Ground-state bootstrap of two coupled Kerr oscillators with one- and three-photon driving

Bosonic modes a and b have, with no cut-off on the number of quanta,
  H = a†²a² − 3a†a + 0.25(a†³ + a³) + 2b†²b² − b†b − 0.25(b† + b) − 0.25a†b†ab + 0.5(a†b† + ab).
Bound its lowest eigenvalue E₀ on both sides.

Bounds, including derived ones, are rounded outwards (lower ones down, upper ones up). Widths and growth factors come from the printed numbers.

Means are taken in a ground state, averaged over complex conjugation, so they are real. The equations of motion are
  [a, H] = 2a†a² − 0.25b†ab + 0.75a†² − 3a + 0.5b†
  [b, H] = −0.25a†ab + 4b†b² + 0.5a† − b − 0.25
Stationarity, ⟨[O, H]⟩ = 0, gives
  O = a: 2⟨a†a²⟩ − 0.25⟨b†ab⟩ + 0.75⟨a²⟩ − 3⟨a⟩ + 0.5⟨b⟩ = 0
  O = b: −0.25⟨a†ab⟩ + 4⟨b†b²⟩ + 0.5⟨a⟩ − ⟨b⟩ − 0.25 = 0
  O = a²: 4⟨a†a³⟩ − 0.5⟨b†a²b⟩ + 1.5⟨a†a²⟩ − 4⟨a²⟩ + ⟨b†a⟩ + 1.5⟨a⟩ = 0
  O = a†b: −2.25⟨a†b†a²⟩ + 4.25⟨b†²ab⟩ − 0.75⟨a²b⟩ + 0.5⟨a²⟩ + 2⟨b†a⟩ − 0.5⟨b²⟩ − 0.25⟨a⟩ = 0
  O = ab: 1.75⟨a†a²b⟩ + 3.75⟨b†ab²⟩ + 0.75⟨b†a²⟩ + 0.5⟨a†a⟩ − 4.25⟨ab⟩ + 0.5⟨b†b⟩ − 0.25⟨a⟩ + 0.5 = 0
No operator lowers the ground energy, so ⟨O†[H, O]⟩ ≥ 0:
  O = a: −2⟨a†²a²⟩ + 0.25⟨a†b†ab⟩ − 0.75⟨a³⟩ + 3⟨a†a⟩ − 0.5⟨ab⟩ ≥ 0
  O = a†: 2⟨a†²a²⟩ − 0.25⟨a†b†ab⟩ + 0.75⟨a³⟩ + ⟨a†a⟩ + 0.5⟨ab⟩ − 0.25⟨b†b⟩ − 3 ≥ 0
  O = b: 0.25⟨a†b†ab⟩ − 4⟨b†²b²⟩ − 0.5⟨ab⟩ + ⟨b†b⟩ + 0.25⟨b⟩ ≥ 0
  O = b†: −0.25⟨a†b†ab⟩ + 4⟨b†²b²⟩ − 0.25⟨a†a⟩ + 0.5⟨ab⟩ + 7⟨b†b⟩ − 0.25⟨b⟩ − 1 ≥ 0
  O = a†a: −2.25⟨a³⟩ − 0.5⟨ab⟩ ≥ 0
  O = a†b: 2.25⟨a†²b†a²b⟩ − 4.25⟨a†b†²ab²⟩ + 0.75⟨b†a³b⟩ − 0.5⟨a†a²b⟩ + 2.5⟨a†b†ab⟩ + 0.5⟨b†ab²⟩ − 4.25⟨b†²b²⟩ + 0.25⟨a†ab⟩ − ⟨ab⟩ − 2⟨b†b⟩ + 0.25⟨b⟩ ≥ 0

For a short certificate, H equals −9.5 + v†Gv, where the positive pivots of G's Gaussian elimination show that it is a sum of squares:
  v = (a², b†b, a†a, b, a, b†, a†, 1), G = [0.209, 0, 0, 0, 0.0031, 0, 0.25, −0.003; 0, 2, −0.125, 0.204, −0.125, −0.204, 0.125, −1.96; 0, −0.125, 0.791, 0.023, −0.0221, −0.023, 0.019, −2.19; 0, 0.204, 0.023, 0.8713, 0.002, 0, 0.468, −0.348; 0.0031, −0.125, −0.0221, 0.002, 0.033, 0.032, 0.003, 0.209; 0, −0.204, −0.023, 0, 0.032, 0.0487, −0.002, 0.302; 0.25, 0.125, 0.019, 0.468, 0.003, −0.002, 0.556, −0.228; −0.003, −1.96, −2.19, −0.348, 0.209, 0.302, −0.228, 8.8953], pivots ≈ 0.21, 2.0, 0.78, 0.85, 0.024, 0.013, 0.0054, 0.14
So E₀ ≥ −9.5.

By themselves, squares O†O with O above degree 2 add nothing, since their leading terms can't cancel. They count in the rows that impose both ⟨O†O⟩ ≥ 0 and ⟨O†[H, O]⟩ ≥ 0. The table has the least and greatest ⟨H⟩ that the constraints allow, for all O up to a degree, from exactly checked semidefinite duals. The width between them is relative to 1.62, the best upper bound's gain over the best coherent state, whose energy is about −5.164.

constraints | free moments | lower | upper | width | seconds
squares only | 37 | −8.03 | none | — | 0.06
both, degree 2 | 55 | −8.03 | −1.80 | 3.8 | 0.2
both, degree 3 | 129 | −6.92 | −3.95 | 1.8 | 2
both, degree 4 | 241 | −6.7876 | −6.22 | 0.35 | 29

A trial state with 30 oscillator states a mode gives E₀ ≤ −6.7862. With constraints left out at degree 3, each bound's distance from the opposite end of the best interval, [−6.7876, −6.7862], grows by the factor in brackets:

restriction | lower | upper
O above degree 2 only annihilates | −7.38 (×4.4) | −1.85 (×1.7)
O above degree 2 has at most one creation operator | −7.27 (×3.6) | −1.96 (×1.7)
no O above degree 2 mixes modes | −7.00 (×1.6) | −3.18 (×1.3)
⟨O†[H, O]⟩ ≥ 0 only to degree 2, stationarity kept | −6.97 (×1.4) | −2.04 (×1.7)
⟨O†O⟩ only to degree 2 | −8.02 (×9.2) | −3.74 (×1.1)

With ⟨H⟩ at most the trial state's energy, the constraints bound other means, beside uncertified values.

mean of | certified at degree 3 | an optimum with squares only
a†a | [2.17, 2.67] | 2.87
b†b | [0.97, 1.19] | 1.09
a†²a² | [3.3, 5.2] | 5.52
a† + a | [−2.6, 0.4] | −0.33
a†² + a² | [−0.7, 3.2] | 0.18
a†b + b†a | [−1.8, 0.6] | −0.022
a†b† + ab | [−2.78, −1.98] | −2.40
a†b†ab | [2.48, 3.06] | 3.26

The best coherent state, rounded to a = −1.5 and b = 0.8, gives E₀ ≤ −5.155. On the Fock states |2, 0⟩, |2, 1⟩, |3, 1⟩, |3, 2⟩, |5, 1⟩,
  H = [−4, −0.25, 0.5√3, 0, 0; −0.25, −5.5, 0, 0.5√6, 0.5√15; 0.5√3, 0, −4.75, −0.25√2, 0; 0, 0.5√6, −0.25√2, −2.5, 0; 0, 0.5√15, 0, 0, 2.75],
and the vector (0.17, 1, −0.16, −0.33, −0.21) gives E₀ ≤ −6.35. The ratio ⟨a†²a²⟩/⟨a†a⟩² is in [0.46, 1.11], which doesn't decide between bunching and antibunching.